Weighted clusters for the spin-1 Heisenberg model with single-ion anisotropy on a bond-depleted simple cubic lattice, J = (1, 1, 1), Δ = 1, D = −0.5

Spins 1 sit on an infinite simple cubic lattice with 1/3 of its bonds removed. Its 3D cell has four sites (A, B1, B2, C), and B1(1,0,0) is B1 shifted by (1,0,0) cells. Each cell's eight bonds form three symmetry classes:
class 1, J₁ = 1: A–B1, A–B1(1,0,0), A–B2, A–B2(1,0,0) (making one-dimensional strands)
class 2, J₂ = 1: A–C, A–C(0,1,−1) (making chains)
class 3, J₃ = 1: B1–B2(0,−1,0), B1–B2(0,0,−1) (making chains)
H = Σ J (SˣᵢSˣⱼ + SʸᵢSʸⱼ + Δ SᶻᵢSᶻⱼ) + D Σ (Sᶻᵢ)² counts each bond once, with Δ = 1, D = −0.5 and ħ = 1. Bound the ground-state energy per site, e.

Bounds are rounded outwards (lower ones down, upper ones up). Gaps and percentages come from the printed numbers.

Let t₁, t₂, t₃ be the means of ⟨SˣSˣ + SʸSʸ⟩ over each class, z₁, z₂, z₃ those of ⟨SᶻSᶻ⟩ over each class and q(A), q(B), q(C) those of ⟨(Sᶻ)²⟩ over each letter's sites. Then e = t₁ + 0.5 t₂ + 0.5 t₃ + z₁ + 0.5 z₂ + 0.5 z₃ − 0.125 q(A) − 0.25 q(B) − 0.125 q(C). One bond splits by its total Sᶻ, with levels −2, 1, −1, −1, 1, 1. (Sᶻ)² is 0 or 1. Term by term, e ≥ −2 × 2 − 0.5 = −4.5000.

Any state bounds e from above. These repeat a unit along the given cell vectors, perhaps with commuting or disjoint gates on top, so that interval arithmetic can evaluate them on the infinite lattice.
optimized unit | repeated by | e ≤
eight unentangled spins | (1,0,0) (0,1,1) (0,1,−1) | −2.5 + 10⁻⁶
one 9-site and one 7-site cluster | (1,1,−1) (1,−1,1) (0,1,1) | −2.6136
one 9-site and one 7-site cluster joined by four 3-site and two 2-site gates | (2,0,0) (1,−1,−1) (0,1,−1) | −2.6806

For Anderson's cluster bound, spread one cell's total couplings, 4 for t₁, 2 for t₂, 2 for t₃, 4 for z₁, 2 for z₂, 2 for z₃, −0.5 for q(A), −1 for q(B) and −0.5 for q(C), over the matching terms in a cluster, to make an operator W. Averaged over its symmetry copies, ⟨W⟩ = 4e in the ground state, so e ≥ λ/4 for its lowest eigenvalue λ. The weights can be tuned, and other terms added with weights that cancel over equivalent places, since neither changes that average. These are four of 17 clusters tried with tuned weights, each the best trade-off of bound and simplicity in its size range, except II, picked as a weaker contrast:
I, a class-1 bond with five of its eight neighbours: A, B1, A(−1,0,0), B2(0,−1,0), B2(0,0,−1), C, C(0,1,−1)
II, a hexagon with one of its 16 neighbours: A, B1, B2(0,−1,0), A(0,−1,0), B2(1,−1,0), B1(1,0,0), C(0,0,−1)
III, a class-1 bond with six of its eight neighbours: A, B1, A(−1,0,0), B1(1,0,0), B2(0,−1,0), B2(0,0,−1), C, C(0,1,−1)
IV, a class-1 bond with seven of its eight neighbours: A, B1, A(−1,0,0), B2, B2(1,0,0), B2(0,−1,0), B2(0,0,−1), C, C(0,1,−1)

The table has certified lower bounds on e, with the number of free weights in brackets. The gap is from a row's best bound to the best trial state's energy, relative to 2.3473, that state's depth below the infinite-temperature energy −1/3.
cluster | sites | bonds by class | equal weights | tuned weights | added pair terms | added three-site terms | gap | seconds
I | 7 | 2+2+2 | −2.9860 | −2.9267 (4) | −2.9172 (8) | −2.9171 (24) | 10% | 1
II | 7 | 4+1+2 | −3.1507 | −3.0781 (4) | −3.0762 (11) | −3.0757 (49) | 17% | 2
III | 8 | 3+2+2 | −2.9414 | −2.8739 (7) | −2.8720 (15) | not run | 8.2% | 3
IV | 9 | 5+2+2 | −2.9299 | −2.8299 (12) | −2.8256 (25) | not run | 6.2% | 16
On IV, tuned weights close 40% of the gap from −2.9299 and added pair terms 1.7%.

Number the sites of III from 1 to 8. Each row's terms share its weight evenly.
for | terms | equal weight | mean in a ground state of that W | tuned weight
t₁ | 1–2 | 4/3 | −0.387 | 1.7
t₁ | 1–4 | 4/3 | −0.576 | 1.1
t₁ | 2–3 | 4/3 | −0.576 | 1.2
t₂ | 1–7, 1–8 | 2 | −0.450 | 2
t₃ | 2–5, 2–6 | 2 | −0.450 | 2
z₁ | 1–2 | 4/3 | −0.659 | 2.8
z₁ | 1–4 | 4/3 | −0.789 | 0.7
z₁ | 2–3 | 4/3 | −0.789 | 0.5
z₂ | 1–7, 1–8 | 2 | −0.782 | 2
z₃ | 2–5, 2–6 | 2 | −0.782 | 2
q(A) | 1 | −0.25 | 0.828 | −0.5
q(A) | 3 | −0.25 | 0.905 | 0
q(B) | 2 | −0.25 | 0.828 | −1.6
q(B) | 4 | −0.25 | 0.905 | −0.2
q(B) | 5, 6 | −0.5 | 0.936 | 0.8
q(C) | 7, 8 | −0.5 | 0.936 | −0.5
Equal weights let t₁ be −0.576 on 2–3 but −0.387 on the equivalent 1–2. Tuning gives these two terms the weights 1.2 and 1.7, and both means become −0.578 in a mixture of the tuned W's lowest states. For total Sᶻ = 0, 1, 2, 3, 4, W's lowest levels are −11.4958, −11.4942, −11.3069, −10.8676, −10.0998, and no other sector goes below the least of them. With these rounded weights, interval Cholesky factorization proves W ≥ −11.4959, so e ≥ −2.8740. The table's −2.8739 comes from a separate certificate, with the weights tuned to seven decimals.

That optimum still tells apart operators that the lattice makes equivalent. Added terms equalize the set below, the best of up to four tried, using one of the eight further free weights.
added terms | mean beforehand | weight
Sᶻ₁Sᶻ₅, Sᶻ₁Sᶻ₆ | 0.620 | −0.67
Sᶻ₃Sᶻ₅, Sᶻ₃Sᶻ₆ | 0.634 | 0.67
The 16 earlier weights are now 1.97, 1.1, 0.93, 2, 2, 2.11, 0.63, 1.26, 2, 2, −0.62, 0.12, −1.43, −0.28, 0.71, −0.5. With this rounding, W ≥ −11.4903, so e ≥ −2.8726, a gain of 0.0014. The table's −2.8720 comes from a separate certificate, with all 15 free weights tuned to seven decimals.

The best lower bound is the table's entry for IV with added pair terms, whose certificate isn't printed. So −2.8256 ≤ e ≤ −2.6806, which is 0.1806 to 0.3256 below the unentangled state's −2.5. Diagonalizing 8 sites with periods (1,0,1) (1,0,−1) (0,1,0) gives an uncertified −1.9947, which the upper bound rules out for the infinite lattice.
uncertified mean | optimum of cluster IV | best trial state | difference × coefficient in e
t₁ | −0.4667 | −0.1584 | 0.3083
t₂ | −0.4598 | −0.2576 | 0.1011
t₃ | −0.5147 | −0.1629 | 0.1759
z₁ | −0.6976 | −0.9058 | −0.2082
z₂ | −0.7495 | −0.9185 | −0.0845
z₃ | −0.7415 | −0.9358 | −0.0972
q(A) | 0.8303 | 0.9379 | −0.0135
q(B) | 0.8485 | 0.9634 | −0.0287
q(C) | 0.9005 | 0.9676 | −0.0084
The last column adds up to 0.1448, which differs from cluster IV's gap of 0.1450 owing to rounding.

Retuning cluster I, without added terms, at other values of D gives these bounds, beside some of its uncertified means:
D | e ≥ | q(A) | q(B) | q(C)
−1.1 | −3.4437 | 0.89 | 0.88 | 0.95
−0.9 | −3.2661 | 0.87 | 0.86 | 0.93
−0.7 | −3.0931 | 0.84 | 0.83 | 0.90
−0.3 | −2.7691 | 0.76 | 0.75 | 0.79
−0.1 | −2.6229 | 0.70 | 0.70 | 0.71
0.3 | −2.3682 | 0.59 | 0.59 | 0.55
Used as a trial state at another D, the original ground state has energy e + (0.25 q(A) + 0.5 q(B) + 0.25 q(C))(D + 0.5), which can't be below that row's bound. Since e ≤ −2.6806, D = 0.3 gives 0.25 q(A) + 0.5 q(B) + 0.25 q(C) ≥ (−2.3682 + 2.6806)/0.8 ≥ 0.390.